Bosons with frustrated hopping on the kagome lattice at fixed chemical potential: moment bootstrap

Each site of the infinite kagome lattice (corner-sharing triangles) holds any number of bosons, n = b†b. A site has 4 neighbours.
H = Σ_⟨ij⟩ (b_i†b_j + h.c.) + 6 Σ n_i(n_i − 1) − 5 Σ n_i.
Bound e, the lowest energy per site over all particle numbers.

Bounds and proved ranges are rounded outwards (lower ends down, upper ends up). Gaps come from the rounded bounds.

For a first lower bound, dropping (b_i + b_j)†(b_i + b_j) ≥ 0 from every bond leaves 6n(n − 1) − 9n on each site. For n = 0, 1, 2, … this convex function starts 0, −9, −6, 9, so e ≥ −9.

Trial states give the upper bounds −5 from mean-field theory, which has n = 1; −5.256 from a product of clusters of 3 sites.

The bootstrap works with the moments of a large periodic lattice's ground state, which stays a ground state when averaged over the space group, complex conjugation and the global phase. Let 1 be a neighbour of site 0, and average over the choices. Then
e = −5⟨n⟩ + 6⟨b†²b²⟩ + 4⟨b₀†b₁⟩.
Minimizing this under constraints that the ground state obeys gives a lower bound. For any operators O, the matrix ⟨O†O′⟩ is positive (positivity), and ⟨[H, O]⟩ = 0 (stationarity). As no O can lower the energy, the matrix G(O, O′) = ½⟨O†[H, O′] + O′†[H, O]⟩ is positive too (stability). For example,
G(b, b) = 5⟨n⟩ − 12⟨b†²b²⟩ − 4⟨b₀†b₁⟩
G(b†, b†) = −5 + 19⟨n⟩ + 12⟨b†²b²⟩ + 4⟨b₀†b₁⟩
G(n, n) = −4⟨b₀†b₁⟩
G(b², b²) = −2⟨b†²b²⟩ − 24⟨b†³b³⟩ − 8⟨b₀†²b₀b₁⟩
G(b†b², b†b²) = −7⟨b†²b²⟩ − 31⟨b†³b³⟩ − 12⟨b†⁴b⁴⟩ − 8⟨b₀†²b₀b₁⟩ − 4⟨b₀†³b₀²b₁⟩
G(b†², b†²) = 4 + 152⟨n⟩ + 146⟨b†²b²⟩ + 24⟨b†³b³⟩ + 16⟨b₀†b₁⟩ + 8⟨b₀†²b₀b₁⟩
G(b, b†b²) = −7⟨b†²b²⟩ − 12⟨b†³b³⟩ − 4⟨b₀†²b₀b₁⟩

The first rung is positivity for the operators 1, b₀², b₀³, and b, b† and n on site 0 and its 4 neighbours. Later rungs add stationarity and stability, which grow with the moments in use, and these groups of operators with their adjoints (not counting any that the first rung has):
hops (8 operators): b_i†b_j, n_j on bonds at site 0
far (44 operators): b within three steps
two-step (28 operators): b_i†b_k for two-step paths that contain site 0, other than the hops
cubics (42 operators): b_i, n_i b_i, n_i b_j, b_i†b_j² on the hops' bonds
pairs (17 operators): b_i², b_i b_j there
quartics (25 operators): b_i†²b_i², b_i†²b_i b_j, n_i n_j there
integers: ⟨O†(n₀ − m)(n₀ − m − 1)O′⟩ is positive, for m = 0…3 and O of degree 2 or less
Each dual certificate is checked in interval arithmetic. Its residual is controlled by a priori bounds ⟨b†ᵏbᵏ⟩ ≤ 1.8, 1.4, 0.67, 0.50, … for k = 1, 2, …, which follow from G(bᵏ, bᵏ) ≥ 0.

Each row keeps the earlier constraints. Where there was a choice, the first column shows the gap that each candidate would leave, and the best was taken. Gaps to −5.256 are relative to the size of the best trial state's hopping energy, which is 0.447.
gap if added | added | moments | largest matrix | e ≥ | gap | seconds (other candidates excluded)
– | first rung | 9 | 6 | −7.042 | 400% | 0.03
– | stationarity and stability | 15 | 6 | −7.042 | 400% | 0.03
hops 145%, far 400%, two-step 277%, cubics 160%, pairs 400%, quartics 390%, integers 390% | hops | 58 | 14 | −5.906 | 145% | 0.05
far 145%, two-step 101%, cubics 103%, pairs 122%, quartics 91%, integers 145% | quartics | 154 | 39 | −5.664 | 91% | 0.1
far 91%, two-step 77%, cubics 81%, pairs 91%, integers 90% | two-step | 368 | 67 | −5.598 | 77% | 0.4
far 75%, cubics 71%, pairs 73%, integers 73% | cubics | 509 | 67 | −5.574 | 71% | 1
far 67%, pairs 71%, integers 70% | far | 848 | 67 | −5.556 | 67% | 3
pairs 67%, integers 66% | integers | 861 | 67 | −5.553 | 66% | 4
– | pairs | 861 | 67 | −5.552 | 66% | 4
The last rung has 104 stationarity equations. Its gap is 119% without stability, 101%* without quartics, 75% without hops, 71% without cubics, 70% without far, 70% without two-step, 67% without integers, 67% without stationarity and still 66% without pairs. An asterisk means that the solver stalled short of the optimum, and the entry is the best that was certified with those constraints or some of them.

Some optimal moments of the first and last rungs follow. They are uncertified, and quantities at an optimum use their unrounded values. Extremizing a moment on the last rung, with the energy held below the best trial state's, proves a range for it. A dash marks a first-rung moment that isn't in e.
moment | first rung | last rung | proved range
⟨n⟩ | 1.08 | 1.00 | 0.91 to 1.03
⟨b†²b²⟩ | 0.090 | 0.079 | 0.042 to 0.119
⟨b₀†b₁⟩ | −0.54 | −0.25 | −0.28 to −0.16
⟨n₀n₁⟩ | – | 0.99 | 0.80 to 1.04
⟨b†³b³⟩ | – | 0.0015 | −0.0001 to 0.0059
At the last optimum, G(b, b†b²)² ≤ G(b, b) G(b†b², b†b²) reads 0.0485² ≤ 5.08 × 0.457. The bounds leave open whether the density is exactly 1. In all, −5.552 ≤ e ≤ −5.256. Fitted to the last rung's moments, the operator A ≈ b₀ + 5.34n₀b₀ + 1.04 Σ_j b_j − 0.064n₀ Σ_j b_j + 0.76 Σ_j n_j b_j has ⟨A†A⟩ = 0.022 before rounding, against 1.0 for its first term alone, so its square is a nearly tight constraint.

With stationarity, stability, hops, quartics and two-step added, at other chemical potentials:
coefficient of Σ n | e ≥ | trial state's e | ⟨n⟩
1 | −0.38 | −0.17 | 0.17 to 0.73
−2 | −2.73 | −2.25 | 0.63 to 1.07
−8 | −8.65 | −8.25 | 0.91 to 1.47
−11 | −12.68 | −11.96 | 1.10 to 1.90